An exciton in a polarizable monolayer in a magnetic field

The Rytova–Keldysh attraction with screening length r₀ = 25 is v = ∫₀^∞ e^(−t) dt/√(r² + 625t²). In excitonic units the relative motion in the continuum plane has H = −½∇² + V, with V = −v + 0.0002r² for equal masses and zero pseudomomentum in a field B = 0.04. Enclose E, the lowest level with angular momentum m = 2.

Bounds are rounded outwards (lower ones down, upper ones up), and coefficients so as to lower each tangent and raise the parabola. Gaps and percentages come from the printed numbers.

On radial functions, with measure r dr, H = −½(d²/dr² + (1/r)d/dr) + 2/r² + V. Near 0, v ≈ 0.04 ln(28.07/r) + 0.0016r, and far out v ≈ 1/r − 625/r³. Since V ≥ −1/r, the Coulomb level with no nodes, n = 5/2, gives E ≥ −1²/(2·2.5²) = −2/25. V is convex in 1/r, so it lies above its tangent at r = 9.5, 0.0288 − 0.6278/r. Hence E ≥ 0.0288 − 0.6278²/(2·2.5²) ≥ −0.00274. V is concave in r², so it lies below the parabola −0.06544 + 0.0003194r² that touches at r = 11. Its frequency is ω = √0.0006388, so E ≤ −0.06544 + 3ω ≤ 0.01039.

The positive function ψ = r² (r + 67)^(113.9) exp(−1.741r) has
  Hψ/ψ = V − 1.5155405 + 0.1025/r + 202.5499/(r + 67) − 6429.655/(r + 67)².
Interval arithmetic shows that this exceeds 0.0068 everywhere, so by Barta's theorem E does too.
Some values, each from the unrounded v:
r | r·v | V | tangent | parabola | Hψ/ψ
0.3 | 0.0546 | −0.182 | −2.06 | −0.0654 | 0.234
1 | 0.135 | −0.135 | −0.599 | −0.0651 | 0.0404
3 | 0.281 | −0.0920 | −0.180 | −0.0626 | 0.00805
5 | 0.379 | −0.0709 | −0.0968 | −0.0575 | 0.00697
8 | 0.485 | −0.0478 | −0.0497 | −0.0450 | 0.00711
10 | 0.538 | −0.0338 | −0.0340 | −0.0335 | 0.00699
20 | 0.705 | 0.0448 | −0.00259 | 0.0623 | 0.0130
30 | 0.793 | 0.154 | 0.00787 | 0.222 | 0.0462
50 | 0.881 | 0.482 | 0.0162 | 0.733 | 0.230

Temple's E ≥ ⟨H⟩ − variance/(ρ − ⟨H⟩) needs a floor ρ under all but one level of m = 2. The tangent at r = 12, with n = 7/2, gives 0.06607 − 1.03²/(2·3.5²) ≥ 0.02276. Counting nodes in a staircase below V gives ρ = 0.0508. The trial φ = r² (1 + 0.35r)exp(−0.35r) has Hφ = r² (0.3675 − 0.0214375r)exp(−0.35r) + Vφ, so ⟨H⟩ ≈ 0.03675 − 0.05425 + 0.02645 = 0.00895, the first term being kinetic, with variance 1.63e-4. Subtracting 1.63e-4/0.0419 gives E ≥ 0.0050.

Lehmann's and Ritz's bounds from r² (1 + αr)exp(−αr), with a geometric sequence of α chosen afresh in each row. The moments (uncertified) are Ritz's, and the variance is that of the mixture with the highest Temple bound. Gaps are relative to the last ⟨v⟩.
functions | first α | ratio | ⟨r⟩ | ⟨v⟩ | variance | lower | upper | gap/⟨v⟩ | seconds, given the α
1 | 0.35 | – | 10.8 | 0.0542 | 1.6e-4 | 0.0050 | 0.0090 | 0.073 | 0.004
2 | 0.39 | 1.3 | 10.7 | 0.0541 | 5.6e-5 | 0.0066 | 0.0080 | 0.026 | 0.006
3 | 0.46 | 1.2 | 10.4 | 0.0546 | 1.7e-5 | 0.00705 | 0.00741 | 0.0066 | 0.008
5 | 0.4 | 1.2 | 10.4 | 0.0547 | 1.0e-5 | 0.007213 | 0.007292 | 0.0014 | 0.01
8 | 0.4 | 1.2 | 10.4 | 0.0546 | 1.1e-6 | 0.0072704 | 0.0072777 | 1.3e-4 | 0.01
12 | 0.2 | 1.2 | 10.4 | 0.0546 | 4.0e-8 | 0.00727499 | 0.00727581 | 1.5e-5 | 0.02
17 | 0.1 | 1.2 | 10.4 | 0.0546 | 2.2e-9 | 0.007275683 | 0.007275729 | 8.4e-7 | 0.03

So 0.007275683 ≤ E ≤ 0.007275729. Half of the variance comes from r < 16 with one function, and from r < 33 with 17. Relative to ⟨v⟩, the earlier lower bounds fall short of the best upper one by 160% (Coulomb), 18% (tangent) and 0.87% (Barta).

Some low levels:
m, level | tangent | parabola | lower | upper
0, 1 | −0.0793 | −0.0508 | −0.062652 | −0.062649
1, 1 | −0.03218 | −0.0166 | −0.021684 | −0.021682
0, 2 | −0.03218 | 0.01039 | −0.000672 | −0.000669
2, 1 | −0.00274 | 0.01039 | 0.007275 | 0.007276
1, 2 | −0.00274 | 0.03486 | 0.027041 | 0.027046
0, 3 | −0.00274 | 0.05812 | 0.047089 | 0.047131
So 2p lies at least 0.021 below 2s.